Three lower bounds compared for a cosh-type well on the line

A particle on the line has H = −d²/dx² + V with V = (1/2) cosh²x − 4 sech⁴x (ħ²/2m = 1). E₀ is its lowest energy. Bound E₀ by a solvable potential, by a factorization and by Temple's inequality.

Bounds are rounded outwards (lower ones down, upper ones up). Gaps, percentages and ratios of misses come from the rounded numbers as printed.

The ground state has no node, so work among even states. Put y = sech²x ∈ (0, 1], so that y′ = −2y tanh x, tanh²x = 1 − y and V = 1/(2y) − 4y².

The Pöschl–Teller potential V₀ = −247y/36 has levels eₙ = −(13/6 − 2n)² for n < 13/12, and a continuum from 0. Since
  y(V − V₀ − 10/3) = 1/2 − 10y/3 + 247y²/36 − 4y³ = (y − 7/20)²(731/180 − 4y) + (181/72000 − y/1800) ≥ 0
min–max gives E₀ ≥ −169/36 + 10/3 = −49/36.

For real W(x), integrating ‖ψ′ + Wψ‖² by parts gives H = A†A + U, with A = d/dx + W and U = V + W′ − W². As A†A ≥ 0, E₀ ≥ inf U, and a number lies under U if the difference can be written with no negative term. With W = (a + by²) tanh x, U = 1/(2y) − a² + (a² + a)y − (2ab + 4b + 4)y² + (2ab + 5b)y³ − b²y⁴ + b²y⁵, and inf U is largest near a = 2.04 and b = 0.207. For W = (41/20 + y²/5) tanh x,
  W′ = 41y/20 − 4y²/5 + y³ and W² = 1681/400 − 1681y/400 + 41y²/50 − 41y³/50 + y⁴/25 − y⁵/25
  U = 1/(2y) − 1681/400 + 2501y/400 − 281y²/50 + 91y³/50 − y⁴/25 + y⁵/25
  y(U + 63/50) = 1/2 − 1177y/400 + 2501y²/400 − 281y³/50 + 91y⁴/50 − y⁵/25 + y⁶/25 = (1/25)y⁴(y − 1/2)² + (1 − y)[(y − 1/2)²(2 − 181y/100) + y/100] ≥ 0
so E₀ ≥ −63/50 = −1.26.

Let E₁ be the next level in this sector. The Pöschl–Teller potential V₀ = −12y has levels eₙ = −(3 − 2n)² for n < 3/2, and a continuum from 0. Since
  y(V − V₀ − 14/3) = 1/2 − 14y/3 + 12y² − 4y³ = (y − 1/4)²(71/12 − 4y) + (49/12)(y − 5/28)² ≥ 0
min–max gives E₁ ≥ −1 + 14/3 = 11/3. If E₁ ≥ ρ, then (H − E₀)(H − ρ) ≥ 0, so a state of mean energy η < ρ and variance σ² gives Temple's bounds η − σ²/(ρ − η) ≤ E₀ ≤ η.

For ψ = φ = (sech x)^(5/2), (H + 25/4)ψ = (1/(2y) + 35y/4 − 4y²)φ. Averaging over the normalized φ², ⟨yⁿ⁺¹⟩/⟨yⁿ⟩ = (2n + 5)/(2(n + 3)), so ⟨1/y²⟩ = 8/3, ⟨1/y⟩ = 4/3, ⟨y⟩ = 5/6, ⟨y²⟩ = 35/48, ⟨y³⟩ = 21/32 and ⟨y⁴⟩ = 77/128. Then
  (ψ, (H + 25/4)ψ) = ⟨1/(2y) + 35y/4 − 4y²⟩ = 2/3 + 175/24 − 35/12 = 121/24
  ‖(H + 25/4)ψ‖² = ⟨1/(4y²) + 35/4 − 4y + 1225y²/16 − 70y³ + 16y⁴⟩ = 2/3 + 35/4 − 10/3 + 42875/768 − 735/16 + 77/8 = 6553/256
so η = −25/4 + 121/24 = −29/24 and σ² = 6553/256 − (121/24)² = 413/2304. Thus E₀ ≥ −29/24 − (413/2304)/(11/3 + 29/24) > −1.246.

So −1.246 ≤ E₀ ≤ −1.208, a gap of 1.7% of the zero-point energy (2.28). Numerically (uncertified) E₀ ≈ −1.2228. On the same scale the lower bounds −1.362, −1.260 and −1.246 miss it by 6.1%, 1.6% and 1.0%, and the upper by 0.65%. Here Temple's inequality comes 0.0372/0.0232 ≈ 1.6 times closer than the factorization.